The best order of 9 unequal ions on a ring

9 classical particles move on a circle of radius 1: 4 of kind A (charge q = 2), 1 of kind B (charge q = 4) and 4 of kind C (charge q = 9). A pair at chord distance r adds qq′/r. Find the order in the ground state, and enclose its energy E₀.

Bounds, including the cost of other orders, are rounded outwards (lower ones down, upper ones up), and the closest rival's energy down and its slack up. Percentages come from the printed bounds.

Clusters first. Each pair is best off diametrically opposite, which gives AA 6 × 2, AB 4 × 4, AC 16 × 9, BC 4 × 18, CC 6 × 40.5. So E₀ ≥ 487. The sum of a triple's three such pair energies has the minimum (certified as below) AAA 6.928 (×4), AAB 11.437 (×6), AAC 22.265 (×24), ABC 34.671 (×16), ACC 64.564 (×24), BCC 87.046 (×6), CCC 140.296 (×4). Each pair lies in 7 triples, and dividing the total by 7 gives E₀ ≥ 545.48. The 126 clusters of 4, divided by 21, give 592.46. The 126 clusters of 5, divided by 35, give 633.15.

In a fixed cyclic order a pair's angle θ stays between 0 and 2π, and with r = 2 sin(θ/2) its energy has a second derivative of at least (1/8)qq′. Under shifts δ with Σqδ = 0, the pairs' Taylor terms ½ × (1/8)qq′(δ − δ′)² add up to 3Σqδ², as Σq = 48. So trial angles with net torques G (per radian) bound their whole order by E ≥ E_trial − Σ (1/12)G²/q. Take ABCACACAC at 0, 28.8, 76.1, 116.8, 157.6, 198.4, 239.2, 280, 320.6 degrees. For each later particle, a row gives the distance, the pair energy and the torque on that particle, each calculated from the angles.
A₁ | 0.497, 16.08429, 31.322 | 1.233, 14.60212, 9.328 | 1.703, 2.34817, 0.722 | 1.962, 9.17473, 0.908 | 1.974, 2.02606, −0.164 | 1.739, 10.35084, −2.94 | 1.286, 3.11145, −1.854 | 0.674, 26.69868, −37.283
B₂ | 0.802, 44.87116, 51.231 | 1.389, 5.75823, 2.981 | 1.804, 19.95936, 4.781 | 1.992, 4.01653, 0.183 | 1.93, 18.65253, −2.534 | 1.626, 4.91944, −1.761 | 1.121, 32.10622, −23.71
C₃ | 0.696, 25.88037, 34.888 | 1.306, 62.04427, 36.003 | 1.752, 10.27531, 2.83 | 1.978, 40.94447, 3.041 | 1.957, 9.19936, −0.973 | 1.691, 47.88775, −15.107
A₄ | 0.697, 25.81963, 34.713 | 1.307, 3.06082, 1.773 | 1.753, 10.27038, 2.823 | 1.979, 2.02169, 0.149 | 1.957, 9.19767, −0.969
C₅ | 0.697, 25.81963, 34.713 | 1.307, 61.98152, 35.903 | 1.753, 10.27038, 2.823 | 1.978, 40.9498, 3.06
A₆ | 0.697, 25.81963, 34.713 | 1.307, 3.06082, 1.773 | 1.751, 10.28026, 2.838
C₇ | 0.697, 25.81963, 34.713 | 1.304, 62.10719, 36.103
A₈ | 0.694, 25.94141, 35.064
particle | G | slack
A₁ | −0.039 | 6.3×10⁻⁵
B₂ | 0.151 | 0.00048
C₃ | −0.123 | 0.00014
A₄ | 0.102 | 0.00043
C₅ | −0.094 | 8.2×10⁻⁵
A₆ | 0.011 | 5.0×10⁻⁶
C₇ | 0.19 | 0.00033
A₈ | −0.194 | 0.0016
C₉ | −0.004 | 1.5×10⁻⁷
The rows' pair energies sum to 84.39634 + 130.28347 + 196.23153 + 50.37019 + 139.02133 + 39.16071 + 87.92682 + 25.94141. The minimum for ABCACACAC is therefore in [753.3286, 753.3318].

trial for ABCACACAC | lower | upper | gap/E₀
equal spacing | 698 | 758 | 8.0%
equilibrium rounded to 5° | 746.4 | 754.0 | 1.0%
equilibrium rounded to 1° | 752.94 | 753.37 | 0.057%
equilibrium rounded to 0.1° | 753.3286 | 753.3318 | 0.00042%
Measured from the final upper bound, the cluster bounds leave 35%, 28%, 21% and 16%.

The closest rival, AACACACBC, taken at 0, 22.6, 61.6, 102.2, 143, 183.8, 224.6, 272.8, 320.9, has the torques 0.036, −0.24, 0.151, 0.177, −0.269, −0.058, −0.008, 0.14, 0.072, so it can't go below its energy less its slack, 753.633 − 0.006 = 753.627. Certifying all 38 orders (up to rotation and reflection) at their equilibria, in interval arithmetic, took 0.09 s. The table has the lowest 14 and the highest two.
rank | order | spacings, each to the nearest degree | E, at least
1 | ABCACACAC | 29, 47, 41, 41, 41, 41, 41, 41, 39 | 753.3315
2 | AACACACBC | 23, 39, 41, 41, 41, 41, 48, 48, 39 | 753.633
3 | AACACBCAC | 23, 39, 41, 41, 48, 48, 41, 41, 39 | 753.634
4 | ABACACACC | 28, 28, 39, 41, 41, 41, 41, 62, 39 | 754.46
5 | AACACBACC | 23, 39, 41, 41, 47, 29, 40, 62, 39 | 754.47
6 | AACACABCC | 23, 39, 41, 41, 39, 29, 48, 62, 39 | 754.49
7 | ABACACCAC | 28, 28, 39, 41, 41, 62, 41, 41, 39 | 754.53
8 | AACBACACC | 23, 39, 47, 29, 39, 41, 41, 62, 39 | 754.53
9 | AACACCABC | 23, 39, 41, 41, 62, 40, 29, 47, 39 | 754.53
10 | AACABCACC | 23, 39, 39, 29, 47, 41, 41, 62, 39 | 754.55
11 | AACABCCAC | 22, 39, 39, 29, 48, 62, 41, 41, 39 | 754.57
12 | AACBCAACC | 23, 39, 48, 48, 39, 23, 39, 62, 39 | 754.76
13 | AACAACBCC | 23, 39, 39, 22, 39, 48, 49, 62, 39 | 754.85
14 | AABCACACC | 22, 28, 47, 41, 41, 41, 41, 62, 39 | 754.94
37 | AAABACCCC | 21, 20, 26, 28, 39, 62, 63, 62, 38 | 758.48
38 | AAAABCCCC | 21, 20, 20, 27, 46, 62, 63, 62, 38 | 759.24
The first equilibrium's energy is at most 753.3316. So 753.3315 ≤ E₀ ≤ 753.3316, and the ground state is ABCACACAC. Any inequivalent order costs at least 0.30 more, about 0.040% of E₀.